A one-dimensional mixture of one Bose gas and one Fermi gas with contact repulsion

Spinless particles fill an infinite line, with ħ = 1, total density 1 and pair potentials λc δ(x − x′). We bound the ground-state energy per particle, E, at λ = 0.02, 0.2, 0.5 and 5.

Species | Density | Mass | c with A | c with B
A (boson) | 0.7 | 1 | 2 | 2
B (fermion) | 0.3 | 1 | 2 | –

Bounds on E and e(γ) are rounded outwards (lower ones down, upper ones up). Gaps come from the printed numbers.

A Lieb–Liniger gas of density n, inverse mass μ and coupling g has the energy density μn³e(γ)/2, with γ = g/(μn). Here e rises from γ at weak coupling to π²/3, and is enclosed from its integral equation, at the unrounded γ. The lowest state of any symmetry is bosonic, so this is a lower bound for any set of species that share μ and g. Split H into such pieces, where the μ's of those that hold a species add to at most its 1/mass, and the g's of those that hold a pair to at most its λc. The pieces' energies add to a lower bound. Like fermions never meet, so their coupling counts as ∞.

λ | Piece | n | μ | g | γ | e(γ) ≥ | Energy
0.02 | AB | 1 | 0.059 | 0.04 | 0.678 | 0.4704 | 0.01388
0.02 | B | 0.3 | 0.941 | ∞ | ∞ | 3.289 | 0.04178
So E ≥ 0.0556.
0.2 | AB | 1 | 0.59 | 0.4 | 0.678 | 0.47041 | 0.13877
0.2 | B | 0.3 | 0.41 | ∞ | ∞ | 3.2898 | 0.01821
So E ≥ 0.156.
0.5 | AB | 1 | 1 | 1 | 1.00 | 0.6391 | 0.3196
So E ≥ 0.319.
5 | AB | 1 | 1 | 10 | 10.0 | 2.310 | 1.1550
So E ≥ 1.155.

From above, a group of species shares one Lieb–Liniger wavefunction, with μ averaged over its particles and g over its pairs. Groups that overlap are independent, and add the mean field λc n n′ for each two of their species. Separate domains divide the line; n is then the density inside one, and its energy is weighted by its share.

λ | Group | Domain (share) | n | μ | g | γ | e(γ) ≤ | Energy
0.02 | A | 1 (1) | 0.7 | 1 | 0.04 | 0.0571 | 0.05156 | 0.00884
0.02 | B | 1 (1) | 0.3 | 1 | ∞ | ∞ | 3.290 | 0.04442
Mean field adds 0.00840, so E ≤ 0.0617.
0.2 | A | 1 (1) | 0.7 | 1 | 0.4 | 0.571 | 0.4091 | 0.0702
0.2 | B | 1 (1) | 0.3 | 1 | ∞ | ∞ | 3.290 | 0.0444
Mean field adds 0.0840, so E ≤ 0.199.
0.5 | A | 1 (1) | 0.7 | 1 | 1 | 1.43 | 0.8329 | 0.1428
0.5 | B | 1 (1) | 0.3 | 1 | ∞ | ∞ | 3.290 | 0.0444
Mean field adds 0.2100, so E ≤ 0.398.
5 | A | 1 (0.66) | 35/33 | 1 | 10 | 9.43 | 2.269 | 0.8933
5 | B | 2 (0.34) | 15/17 | 1 | ∞ | ∞ | 3.290 | 0.3842
So E ≤ 1.278.

Method | λ = 0.02 | λ = 0.2 | λ = 0.5 | λ = 5
E ≥, pieces of one species (0.02 s per λ) | 0.0532 | 0.114 | 0.187 | 0.480
E ≥, pieces of up to two species (0.02 s) | 0.0556 | 0.156 | 0.319 | 1.155
E ≤, all independent | 0.0617 | 0.199 | 0.398 | 2.581
E ≤, one group | 1.6450 | 1.645 | 1.645 | 1.645
E ≤, all apart | 0.1155 | 0.321 | 0.514 | 1.278
E ≤, best grouping | 0.0617 | 0.199 | 0.398 | 1.278
best gap/upper bound | 9.9% | 22% | 20% | 9.6%